Nine electrons in a two-dimensional parabolic dot

N = 9 electrons have H = Σ½(pᵢ² + rᵢ²) + ΣV(rᵢⱼ) on ℝ², in oscillator units, with V = 1/r for each of 36 pair distances r. The ratio of the oscillator length to the effective Bohr radius is thus 1. E is the ground-state energy.

Bounds are rounded outwards (lower ones down, upper ones up), and the constants in the Onsager bound in the safe direction. Gaps come from the printed numbers.

Filling shells gives 2 × 1 + 4 × 2 + 3 × 3 = 19 for V = 0, of which 18 is internal. Keeping fractions x of the internal kinetic energy and y of the trap leaves 18√(xy).

Tangent: convexity in r² gives 1/r ≥ 3/(2 × 2.55) − r²/(2 × 2.55³). Over 36 pairs that uses 9 × 1/2.55³ = 0.54278 of the trap, so E ≥ 1 + 18√0.45722 + 54/2.55, at least 34.34.

Pairs: give them 0.3 of the kinetic energy and 0.69 of the trap, as 0.6p²/9 + 0.69r²/18 + 1/r each. Its levels are certified to be at least 0.7240 if even and 0.7367 if odd, and the Young diagram [2⁴,1] allows the most even pairs, (36 − 12)/2 = 12. So E ≥ 1 + 18√(0.7 × 0.31) + 12 × 0.7240 + 24 × 0.7367 ≥ 35.75. Giving them everything, as Hall and Post do, yields 35.09.

Onsager: centre a countercharge 9 on the centre of mass, ρ = 0, with surface density ∝ √(3.45² − ρ²). In the plane its potential is at least 6.75π(1 − ρ²/23.805)/3.45, and its self-energy is 24.3π/3.45. Spreading each electron on a sphere of radius 3.45/√27 costs at most √27/3.45. As field energy is positive, ΣV + 0.51642 × ½Σρᵢ² ≥ 1 × (33.191 − 13.556) up to rounding, so E ≥ 1 + 18√0.48358 + 19.635, at least 33.15.

From above, average the C(6, 3) determinants of least quanta at internal frequency Ω. By relative quanta q, with 1/r in units of √(πΩ/2):
q | pairs | ⟨1/r⟩ | product
0 | 57/8 | 1 | 7.125
1 | 189/10 | 1/2 | 9.450
2 | 21/5 | 1/2 | 2.100
3 | 27/5 | 3/8 | 2.025
4 | 3/8 | 3/8 | 0.141
The sum is 20.841, so the energy is 1 + 9(Ω + 1/Ω) + 26.120√Ω, and Ω = 0.59 gives E ≤ 41.63.

Relative to the shift 41.63 − 19, the gaps are 32% for the tangent, 26% for pairs and 37% for Onsager, so 35.75 ≤ E ≤ 41.63.

For other N:
N | free | tangent point | tangent bound | radius | Onsager | Ω | upper
4 | 6 | 2.1 | 9.05 | 3.1 | 7.96 | 0.66 | 10.64
8 | 16 | 2.5 | 28.27 | 3.4 | 26.90 | 0.6 | 34.15
10 | 22 | 2.65 | 40.75 | 3.55 | 39.84 | 0.58 | 49.59
18 | 52 | 3.1 | 107.11 | 4.05 | 112.10 | 0.53 | 132.94